How much frustration a ferromagnet on a six-coordinated trigonal net survives, J = (−1, J₂, −1)

Spins 1/2 sit on an infinite six-coordinated trigonal net. Its 3D cell has six sites (A1 to A6), and A5(0,0,−1) is A5 shifted by (0,0,−1) cells. Each cell's 18 bonds form three symmetry classes:
class 1, J₁ = −1: A1–A5, A1–A5(0,0,−1), A2–A3, A2–A3(0,0,1), A4–A6, A4–A6(0,0,−1) (making chains)
class 2, J₂ > 0: A1–A2, A1–A2(0,0,1), A3–A4, A3–A4(0,0,−1), A5–A6, A5–A6(0,0,1) (making chains)
class 3, J₃ = −1: A1–A2(−1,0,0), A1–A2(0,1,1), A3–A4(0,−1,−1), A3–A4(−1,−1,−1), A5–A6(−1,0,0), A5–A6(−1,−1,0) (making chains)
H = Σ J Sᵢ·Sⱼ counts each bond once, with ħ = 1. Bound J₂*, the largest J₂ at which the fully polarized state is a ground state.

Bounds are rounded outwards (lower ones down, upper ones up). Gaps and percentages come from the printed bounds.

Let p₁, p₂, p₃ average the singlet projector Π = 1/4 − S·S by class. A cell's energy exceeds the polarized state's by 6p₁ − 6J₂p₂ + 6p₃. Three spins obey aΠ₁₂ + bΠ₂₃ ≥ Π₁₃/(1/a + 1/b) for a, b > 0, like conductances in series. The path A1–A5–A6(−1,−1,0)–A4(−1,−1,0)–A3(0,0,1)–A2 spans a class-2 bond. Sharing each ferromagnetic coupling among that path's symmetry copies gives 1/3 to each of its three class-1 bonds and 1/2 to each of its two class-3 bonds. So J₂* ≥ 1/(3 × 3 + 2 × 2) = 1/13.

To test a magnon, tilt the spins by small angles proportional to u = −1, 7, 12, −12, 1, −7 on A1, A2, A3, A4, A5, A6, changing sign with each step along the second axis. A bond's Π is then proportional to (Δu)², and by class Σ(Δu)² is 2 × 2² + 4 × 5² = 108, 4 × 8² + 2 × 24² = 1408 and 2 × 6² + 2 × 8² = 200. So J₂* ≤ (108 + 200)/1408 = 7/32 = 0.21875.

Each of these optimized states lies below the polarized one for J₂ over its entry, by interval arithmetic.
state | J₂* ≤
one magnon, with Bloch phases (0°, 180°, 0°) per cell | 0.217
twelve unentangled spins, repeated by (1,2,1) (1,0,0) (0,0,1), with p₂ = 0.05 | 0.233
A search for compact bound states of two, three or four magnons found none that beats one magnon.

Spread the coefficients of 6p₁ − 6J₂p₂ + 6p₃ over a cluster to make an operator W, perhaps with added terms whose weights cancel over equivalent places. If W ≥ 0, then summing its symmetry copies shows that no state lies below the polarized one, so J₂* ≥ J₂. Here are five of 38 clusters tried with tuned weights, each the best trade-off of bound and simplicity in its size range, except IV, picked as a weaker contrast:
I, a hexagon with two of its 23 neighbours: A1, A5, A6(−1,0,0), A5(0,1,0), A1(0,1,0), A2(0,1,1), A3(0,1,1), A4(−1,0,0)
II, a hexagon with four of its 23 neighbours: A1, A5, A6(−1,0,0), A5(0,1,0), A1(0,1,1), A2(0,1,1), A4(−1,0,0), A3(0,1,1), A3(0,1,2), A4(−1,0,1)
III, a hexagon with seven of its 24 neighbours: A1, A5, A6(−1,0,0), A4(−1,0,0), A3(0,1,1), A2(0,1,1), A3(0,1,2), A4(−1,0,1), A3(−1,0,1), A2(−1,0,0), A5(0,1,0), A1(0,1,0), A1(0,1,1)
IV, a hexagon with seven of its 23 neighbours: A1, A5, A6(−1,0,0), A5(0,1,0), A1(0,1,0), A2(0,1,1), A3(0,1,1), A4(−1,0,0), A1(0,1,1), A3(0,1,2), A4(−1,0,1), A2(0,1,0), A1(0,0,1)
V, a hexagon with eight of its 24 neighbours: A1, A5, A6(−1,0,0), A4(−1,0,0), A3(0,1,1), A2(0,1,1), A5(0,0,−1), A6, A3(0,1,2), A4(−1,0,1), A3(−1,0,1), A2(−1,0,0), A6(−1,0,−1), A4
The table has the best J₂ at which a search by Newton's method certified each, to 0.001, with the number of free weights in brackets.
cluster | sites | equal weights | tuned weights | added pair terms | added four-site terms | gap relative to 0.217 | seconds
I | 8 | 0.071 | 0.079 (6) | 0.130 (13) | 0.131 (19) | 40% | 0.7
II | 10 | 0.060 | 0.079 (9) | 0.134 (26) | not run | 38% | 1
III | 13 | 0.088 | 0.109 (15) | 0.141 (48) | not run | 35% | 23
IV | 13 | 0.057 | 0.079 (14) | 0.139 (47) | not run | 36% | 37
V | 14 | 0.077 | 0.109 (17) | 0.142 (60) | not run | 35% | 41

At J₂ = 0.079, number the sites of I from 1 to 8 and share out these weights evenly:
Π, class 1, total 6: 1.2 over 1–2; 1.2 over 3–8; 2.4 over 4–5; 1.2 over 6–7
Π, class 2, total −0.474: −0.474 over 5–6
Π, class 3, total 6: 1.2 over 1–6; 1.2 over 2–3; 2.4 over 3–4; 1.2 over 7–8
Interval Cholesky factorization proves W ≥ 0.0038 outside the polarized multiplet, where it vanishes, so J₂* ≥ 0.079.

The best lower bound is the table's entry for V with added pair terms, whose certificate isn't printed. So 0.142 ≤ J₂* ≤ 0.217. Cluster V closes 46% of the distance from 1/13 to 0.217. No state tried beats the single magnon's 0.217, but the bounds leave room for one.